The one-dimensional exponential model of [Li–H–He]³⁺

Three electrons on a continuous line repel by w(r) = exp(−r/2), in atomic units. Fixed nuclei of charges 3, 1 and 2 at x = −2.25, −0.75 and 2.25 attract each with v(x) = −3 exp(−|x + 2.25|/2) − exp(−|x + 0.75|/2) − 2 exp(−|x − 2.25|/2). E is the lowest doublet, and E′ the lowest quartet. Nuclear repulsion is not included.

Bounds, including those on v, orbital energies and Onsager's cost, are rounded outwards (lower ones down, upper ones up). Gaps and the percentage recovered come from the printed numbers.

Cutting the line at ±9 with Neumann conditions can only lower E, and v ≥ −0.127 outside. With one, two or three electrons out there, their repulsion dropped and the rest bounded as below, the energy is at least −5.062 − 0.127 = −5.189, −2.859 − 2 × 0.127 = −3.113 or −3 × 0.127 = −0.381. So a lower bound for |x| < 9 holds on the whole line, up to −5.189.

At the nuclei, v(−2.25) = −3 − exp(−0.75) − 2 exp(−2.25) = −3.683, v(−0.75) = −3 exp(−0.75) − 1 − 2 exp(−1.5) = −2.863 and v(2.25) = −3 exp(−2.25) − exp(−1.5) − 2 = −2.539. Inside the cuts, orbitals 1 to 4 have energies of at least −2.859, −2.121, −1.826, −1.309. Dropping w gives E ≥ −2 × 2.859 − 2.121 = −7.839.

Onsager: w is positive definite, so the three electrons with countercharges 1.2, 0.8 and 0.6 at −2.25, −0.75 and 2.25 have energy ≥ 0, self-terms included. In place of their repulsion, v becomes −1.8 exp(−|x + 2.25|/2) − 0.2 exp(−|x + 0.75|/2) − 1.4 exp(−|x − 2.25|/2), at a cost of ½(3 + 1.2² + 0.8² + 0.6²)w(0) + 0.96w(1.5) + 0.48w(3) + 0.72w(4.5) ≤ 3.357. The new levels inside the cuts give E ≥ −2 × 1.441 − 1.149 − 3.357 = −7.388, recovering 39% of w's effect (about 1.17).

A preliminary trial state gives E ≤ −6.66. Bazley's inequality w ≥ P[P(w + c)⁻¹P]⁻¹P − c holds for any projection P and shift c > 0. If P keeps the orbital products with energy under the cutoff −6.66 + 3c, all others stay at or above −6.66, and a finite matrix gives the bound. Projected singly, the pairs in the orbitals (1,1,2), even or odd under exchange, would trade means for harmonic means:
pair | number | ⟨w⟩ | 1/⟨1/(w + 0.2)⟩ − 0.2
(1,1) even | 1 | 0.683 | 0.632
(1,2) odd | 1.5 | 0.411 − 0.070 ≈ 0.341 | 0.289
(1,2) even | 0.5 | 0.411 + 0.070 ≈ 0.481 | 0.370
First order is about −7.839 + 0.683 + 1.5 × 0.341 + 0.5 × 0.481 ≈ −6.404. The cutoff −6.06 keeps twelve doublets and gives −6.688. The best trial state's main configurations in the first eight orbitals have these uncertified weights.
orbitals | energy | in that matrix's lowest state | in the best trial state
(1,1,2) | −2 × 2.859 − 2.121 = −7.839 | 0.5672 | 0.5665
(1,1,3) | −2 × 2.859 − 1.826 = −7.544 | 0.4007 | 0.3951
(1,1,4) | −2 × 2.859 − 1.309 = −7.027 | 0.0217 | 0.0220
(1,2,3) | −2.859 − 2.121 − 1.826 = −6.806 | 0.0045 | 0.0045
(1,2,4) | −2.859 − 2.121 − 1.309 = −6.289 | 0.0021 | 0.0034
(2,2,3) | −2 × 2.121 − 1.826 = −6.068 | 0.0018 | 0.0023
(1,3,4) | −2.859 − 1.826 − 1.309 = −5.994 | left out | 0.0014
all others | – | 0.0020 | 0.0048

Rayleigh–Ritz with walls at ±9 gives upper bounds, and gaps are relative to w's effect, 1.17.
c | cutoff | Neumann states | lower | upper | gap | time
0.2 | −6.06 | 12 | −6.688 | −6.657 | 2.6% | 30 ms
0.5 | −5.16 | 34 | −6.6724 | −6.6635 | 0.76% | 30 ms
1 | −3.66 | 128 | −6.6683 | −6.6655 | 0.24% | 50 ms
2 | −0.66 | 669 | −6.66678 | −6.66609 | 0.059% | 0.21 s
At the fixed cutoff −3.66, c = 0.05 gives −6.6731, c = 0.5 gives −6.6695, c = 1 gives −6.6683 and c = 1.1 gives only the omitted states' −3.66 − 3 × 1.1 = −6.96. Altogether −6.66678 ≤ E ≤ −6.66609.

The same method encloses the other state.
state | bound without w (inside the cuts) | main orbitals and weight | lower | upper | minus E
lowest quartet | −6.806 | (1,2,3), 95% | −5.979892 | −5.979840 | [0.686198, 0.686940]

Moving the three nuclei gives:
spacings | nuclear repulsion | that plus E | E′ − E
0.5, 2 | 3w(0.5) + 2w(2) + 6w(2.5) = 4.7912 | [−3.32320, −3.32226] | [1.17814, 1.17921]
1, 2.5 | 3w(1) + 2w(2.5) + 6w(3.5) = 3.4352 | [−3.88804, −3.88726] | [0.88533, 0.88636]
1.5, 3 | 3w(1.5) + 2w(3) + 6w(4.5) = 2.495755 | [−4.17103, −4.17033] | [0.686198, 0.686940]
2, 3.5 | 3w(2) + 2w(3.5) + 6w(5.5) = 1.8348 | [−4.3261, −4.3248] | [0.56840, 0.56982]
3, 4.5 | 3w(3) + 2w(4.5) + 6w(7.5) = 1.0213 | [−4.4947, −4.4918] | [0.49846, 0.50152]
The total falls at each step outwards.